Barta's bound for the XXZ model on a 14-site fragment of the honeycomb lattice

For 14 spins 1/2, H = Σ (SᵢˣSⱼˣ + SᵢʸSⱼʸ + 0.5 SᵢᶻSⱼᶻ) over 13 bonds: 1–3, 2–6, 3–4, 4–7, 5–6, 5–8, 7–8, 7–10, 8–11, 9–10, 9–13, 11–12, 12–14. Bound the lowest energy E with total Sᶻ = 0, and the step from E to the lowest energy with Sᶻ = 1.

Bounds are rounded outwards (lower ones down, upper ones up) unless marked “about”, and the stars' minima are rounded down. Errors and the step's range come from the printed bounds.

Rotating the sublattice {1,4,6,8,10,12,13} by π about z (Marshall) makes every exchange element −1/2, so E ≥ min Hψ/ψ for any ψ > 0 on the 3432 configurations with 7 spins down. If a counts antiparallel bonds, ψ = 1 has Hψ/ψ = 1.625 − 0.75a. As a is at most 13 and averages 13×2×7×7/(14×13) = 7, −8.125 ≤ E ≤ −3.625.

Take ψ = tᵃ with t = 1.27. Exchanging an antiparallel bond's spins adds −½t^(the change in a) to the diagonal energy. The worst configuration at each a:
a | configurations | down spins of the worst | Hψ/ψ
13 | 2 | {1,4,6,8,10,12,13} | −1.625 − ½(4t⁻¹ + 4t⁻² + 4t⁻³ + t⁻⁴) ≥ −5.609
12 | 8 | {1,4,6,8,9,10,12} | −1.375 − ½(t + 4t⁻¹ + 3t⁻² + 3t⁻³ + t⁻⁴) ≥ −5.440
11 | 68 | {1,2,4,5,7,9,12} | −1.125 − ½(3 + 6t⁻¹ + 2t⁻²) ≥ −5.608
10 | 200 | {1,4,6,7,8,12,13} | −0.875 − ½(t³ + t + 1 + 5t⁻¹ + 2t⁻²) ≥ −5.623
9 | 406 | {1,4,5,6,9,10,12} | −0.625 − ½(t³ + 3t + 1 + 3t⁻¹ + t⁻²) ≥ −5.546
8 | 640 | {3,4,5,6,9,10,12} | −0.375 − ½(t³ + 5t + 1 + t⁻¹) ≥ −5.468
7 | 772 | {1,3,5,6,9,10,12} | −0.125 − ½(2t³ + t² + 2t + 1 + t⁻¹) ≥ −5.144
6 | 648 | {1,2,7…11} | 0.125 − ½(2t³ + t² + 3t) ≥ −4.635
5 | 414 | {1,3,5,8,9,11,13} | 0.375 − ½(t⁴ + 4t²) ≥ −4.152
4 | 200 | {1,2,5,6,7,8,10} | 0.625 − ½(2t³ + t² + t) ≥ −2.865
3 | 72 | {1,2,3,4,6,7,10} | 0.875 − ½(t⁴ + 2t²) ≥ −2.039
1 | 2 | {1,3,4,7,9,10,13} | 1.375 − ½(t⁴) ≥ 0.074
So E ≥ −5.623. Raising t worsens the row a = 10, and lowering it a = 13. Numerically, those values of a hold 28% and 3.5% of the true state's weight.

For comparison, a star of d bonds with Sᶻ = m has its lowest level at −Δ/4 − ½√((d+1)²/4 + (Δ² − 1)m²) if |m| ≤ (d − 1)/2, where Δ = 0.5 is the zz coupling. Its polarized states, at Δd/4, lie higher. H is the sum of the stars of 1, 2 and 3 bonds around {1,4,6,8,10,12,13}, with the minima −0.125 − 2/4, −0.125 − ½√(1.5² − 0.75×0.5²) and −0.125 − 4/4, so E ≥ −2×0.625 − 4×0.844 − 1.125 = −5.751.

The eigenvector certifies −4.95020 ≤ E ≤ −4.95019. Barta's and Rayleigh's bounds, each optimized, with parameters counted after symmetry and errors relative to that upper end:
  tᵃ (1 parameter): −5.622 (14%) and −4.672 (5.6%)
  a factor per bond (4 parameters): −5.320 (7.5%) and −4.836 (2.3%)
  + pairs at distance 2 (8 parameters): −5.252 (6.1%) and −4.926 (0.49%)
  + all pairs (18 parameters): −5.031 (1.6%) and −4.9443 (0.12%)
Rayleigh's best t is about 1.533, and at its unrounded value Barta's bound is about −7.3.

With 6 spins down, such functions give [−4.989, −4.8907]. So by them alone the step lies between −4.989 + 4.9443 = −0.0447 and −4.8907 + 5.031 = 0.1403, which doesn't even show its sign. That sector's eigenvector certifies [−4.89347, −4.89346], and the two eigenvectors narrow the difference to [0.05672, 0.05674].